Stark shift of 3-fluoro-2-methylthiophene at 60 kV/cm

Treat 3-fluoro-2-methylthiophene (SMILES Cc1sccc1F) as a rigid rotor with principal axes a, b and c, ignoring nuclear spin. Its calculated dipole (B3LYP/def2-SVPD) is 0.86 D along the a axis and 0.22 D along the b axis. With no angular momentum about the field, a state is a function of the field's direction n = (x, y, z) in the frame (a, b, c). In GHz, with its rounded rotational constants, a coupling of 0.5034 per D·kV/cm and L = −i n×∇ on the unit sphere,

H = 3.22 L_x² + 2.37 L_y² + 1.38 L_z² − 26x − 6.6y.

Bound its lowest eigenvalue E, and how well 60 kV/cm orients the dipole. All claims are about this model, not about experiment.

Bounds, including derived ones and any figure marked "at least", are rounded outwards (lower ones down, upper ones up), and the field term's minimum is rounded down. Gaps and percentages come from the printed bounds.

The field term alone gives E ≥ −26.8247. To use the kinetic energy, take Barta's bound E ≥ min Hψ/ψ with ψ = exp(k·n). The linear part of this local energy is (3.75k_x − 26)x + (4.6k_y − 6.6)y, when k_z = 0, and the rest is −3.22(n×k)_x² − 2.37(n×k)_y² − 1.38(n×k)_z². Cancelling the linear part, with k ≈ (6.93, 1.43, 0), proves E ≥ −121, worse than before. The better choice k = (2.1, 0.5, 0) has

Hψ/ψ ≈ −18.125x − 4.3y − 0.345x² + 2.898xy − 6.086y² − 11.257z².

Add 11.26(x² + y² + z² − 1), which is zero, and complete the squares:

10.91(x + 0.1328y − 0.8303)² + 4.982(y − 0.1901)² + 0.0033z² − 18.964.

Done in exact fractions, this gives E ≥ −18.97.

From above, k = (2.6, 0.6, 0) has |⟨n⟩| = coth 2|k| − 1/(2|k|) = 0.8126634, with |k| = 2.668333, and energy (0.8126634/2.668333)(1.875·2.6² + 2.3·0.6² − 26·2.6 − 6.6·0.6). Hence E ≤ −17.681.

For a convergent ladder, keep the spherical harmonics up to J, and within the rest replace the field term by its minimum, about −26.8247. That lowers H and leaves only shell J + 1 coupled; higher shells lie above 1.38(J + 2)(J + 3) − 26.8247. At J = 0 the coupled levels solve E = −26²/[3(−23.07 − E)] − 6.6²/[3(−22.22 − E)], the rest of shell 1 lies at −21.23, and the bound is the least of all these.

J | lower | Ritz (upper) | gap/|E| | time
0 | −31 | 0 | 175% | 6 ms
1 | −26 | −13 | 73% | 5 ms
2 | −19.5 | −17.0 | 14% | 5 ms
3 | −17.83 | −17.66 | 0.96% | 6 ms
4 | −17.7438 | −17.7371 | 0.038% | 8 ms
5 | −17.74116 | −17.74097 | 0.0011% | 8 ms
6 | −17.741104 | −17.741100 | 2.3×10⁻⁵% | 10 ms
7 | −17.741103 | −17.741102 | 5.6×10⁻⁶% | 10 ms

So the exponentials miss E by 6.9% from below and 0.34% from above, and the ladder passes them at J = 3 and J = 4. Second-order perturbation theory, −(26²/3.75 + 6.6²/4.6)/3 = −63.2, is too low by at least 45. Harmonic libration about the field, with quanta 8.604 and 11.40, gives half their sum less 26.8247, or −16.82, too high by at least 0.92. Taken alone, the dipole along a gives [−17.120, −17.119] and the dipole along b gives [−2.3496, −2.3495]; their sum is too low by at least 1.7.

E is concave in the field, and its slope against the relative field is −√(26² + 6.6²)⟨cos⟩, for the angle between dipole and field. At 59.4 and 60.6 kV/cm it is at least −17.52326 and −17.95921, against at most −17.7411 midway. So (−17.52326 + 17.7411)/0.01 ≤ √(26² + 6.6²)⟨cos⟩ ≤ (−17.7411 + 17.95921)/0.01, and for 3-fluoro-2-methylthiophene ⟨cos⟩ lies in [0.8120, 0.8131]. The last Ritz state has ⟨n⟩ = (0.791, 0.186, 0), uncertified, for a dipole along (0.969, 0.246, 0). The next eigenvalue of this H, 3.75 above E without a field, lies in [−7.620538, −7.620536] by the last row's matrices, which is 10.1205 to 10.1206 above it.

Gaps and ratios use the printed bounds unless stated. Intermediate decimals and uncertified values are each rounded from full precision. The comparisons with E use the table's best bounds, which are tighter than the worked exponentials'.